The monomer–dimer gas on a three-dimensional net with coordination 2, 5 and 6

The infinite net has sites A to E in each cell (r₁,r₂,r₃). The bonds are A–B, A–C, A–C(1,0,−1), A–D(0,−1,−1), A–E(0,0,−1), A–E(0,−1,−1), B–C, C–D, C–D(0,−1,0), C–E, D–E, D–E(−1,0,0) and their translates, where a bare letter means cell 0. Dimers cover bonds, no two sharing a site, with activity z = 1/2. Bound the pressure p = lim (ln Z)/N per site.

Bounds are rounded outwards (lower ones down, upper ones up). Gaps and percentages come from the printed numbers.

By Heilmann–Lieb the matching polynomial's roots are real, with squares x ≤ 4(6 − 1) = 20. So p is the mean of g(x) = ½ ln(1 + (1/2)x), whose derivatives alternate in sign. By Godsil, ⟨xᵏ⟩ counts closed walks of length 2k on the tree of self-avoiding paths.

From A or C, the paths of 1, 2, … steps number 6, 23, 91, 362, 1398, and the closed walks of 2, 4, … steps 6, 6² + 1 + 2×5 + 3×4 = 59, 6³ + 2×6×23 + 1² + 2×5² + 3×4² + 91 = 682, then 8563 and 113068.
From B, the paths of 1, 2, … steps number 2, 10, 42, 174, 690, and the closed walks of 2, 4, … steps 2, 2² + 2×5 = 14, 2³ + 2×2×10 + 2×5² + 42 = 140, then 1626 and 20460.
From D or E, the paths of 1, 2, … steps number 5, 23, 91, 347, 1352, and the closed walks of 2, 4, … steps 5, 5² + 3×5 + 2×4 = 48, 5³ + 2×5×23 + 3×5² + 2×4² + 91 = 553, then 6946 and 91799.
With three rings of 3 bonds per cell, the mean first departs from that on the tree of all non-reversing paths at k = 3: 2628/5 − 6×3/5 = 522.

For k = 0, 1, …, the moments mₖ = ⟨xᵏ⟩ begin 1, 24/5, 228/5, 522, 32644/5, 430194/5, 5869206/5, 82080638/5. The means of (20 − x)xᵏ begin 76/5, 252/5, 390, 19556/5, 222686/5, 2734674/5.

A Gauss, Radau or Lobatto rule replaces the spectrum by a few weighted nodes with the same moments up to order K, fixing none, one or both ends of x's range as nodes. The others are the roots of a polynomial that is orthogonal under the weight which vanishes at those ends. The rule integrates a Hermite interpolant of g, whose remainder has one sign, so rules with a node at 0 give lower bounds and the others upper bounds.
K = 1: Lobatto gives (19/25) g(0) + (6/25) g(20), so p ≥ 0.287.
   Gauss gives g(24/5), so p ≤ 0.612.
K = 2: Radau gives (47/95) g(0) + (48/95) g(19/2), so p ≥ 0.441.
   Radau gives 0.9110 g(63/19) + (141/1585) g(20) ≈ 0.445 + 0.107, so p ≤ 0.552.
K = 3: Lobatto gives 0.4343 g(0) + 0.5312 g(325/42) + 0.03449 g(20) ≈ 0 + 0.420 + 0.041, so p ≥ 0.461.
   Gauss, from the roots of 94x² − 1263x + 1776, gives 0.6872 g(1.596) + 0.3128 g(11.84) ≈ 0.202 + 0.303, so p ≤ 0.505.
K = 4: Radau, from the roots of 888x² − 15698x + 52561, gives 0.3368 g(0) + 0.4536 g(4.487) + 0.2096 g(13.19) ≈ 0 + 0.267 + 0.212, so p ≥ 0.479.
   Radau, from the roots of 21174x² − 248714x + 281403, gives 0.63106 g(1.268) + 0.35488 g(10.48) + 0.014063 g(20) ≈ 0.155 + 0.325 + 0.017, so p ≤ 0.497.
K = 5: Lobatto, from the roots of 281403x² − 4495668x + 12950141, gives 0.3089 g(0) + 0.436212 g(3.77043) + 0.249192 g(12.2055) + 0.005689 g(20) ≈ 0 + 0.231105 + 0.244268 + 0.006821, so p ≥ 0.4821.
   Gauss, from the roots of 265551x³ − 5766336x² + 30120877x − 20252910, gives 0.51910 g(0.78653) + 0.33091 g(6.9244) + 0.14999 g(14.004) ≈ 0.0861 + 0.2475 + 0.1560, so p ≤ 0.4896.

Gaps are relative to the last row's midpoint, p ≈ 0.486, and some odd K are skipped.
K | p ≥ | p ≤ | gap/p
6 | 0.4851 | 0.4883 | 0.66%
7 | 0.4856 | 0.4871 | 0.31%
8 | 0.48617 | 0.48681 | 0.13%
10 | 0.48638 | 0.48652 | 0.029%
12 | 0.486427 | 0.486456 | 0.0060%
These rules and 12 exact moments took 2 s. The Mayer series begins 6/5 − 57/20 + 87/8 − 8161/160 ≈ −41.78, with growing terms. Over a range of z, K = 8 gives:
z | p ≥ | p ≤
1/8 | 0.203325 | 0.203328
1/4 | 0.325061 | 0.325116
1/2 | 0.48617 | 0.48681
1 | 0.6835 | 0.6875
2 | 0.910 | 0.926
5 | 1.239 | 1.290

The covered share of the sites is ρ = ⟨zx/(1 + zx)⟩. Its derivatives in x alternate too, and the rules without the top node are Padé approximants. These are the first few.
ρ ≤ 24z/(5 + 24z) ≤ 0.7059
ρ ≥ 48z/(10 + 95z) ≥ 0.4173
ρ ≤ (2256z + 8880z²)/(470 + 6315z + 8880z²) ≤ 0.5726
ρ ≥ (21312z + 174288z²)/(4440 + 78490z + 262805z²) ≥ 0.4957
K = 12 gives 0.52135 ≤ ρ ≤ 0.52160. The Bethe approximation, which ignores rings, gives p ≈ 0.4876, and that lies 0.24% of p above the upper bound.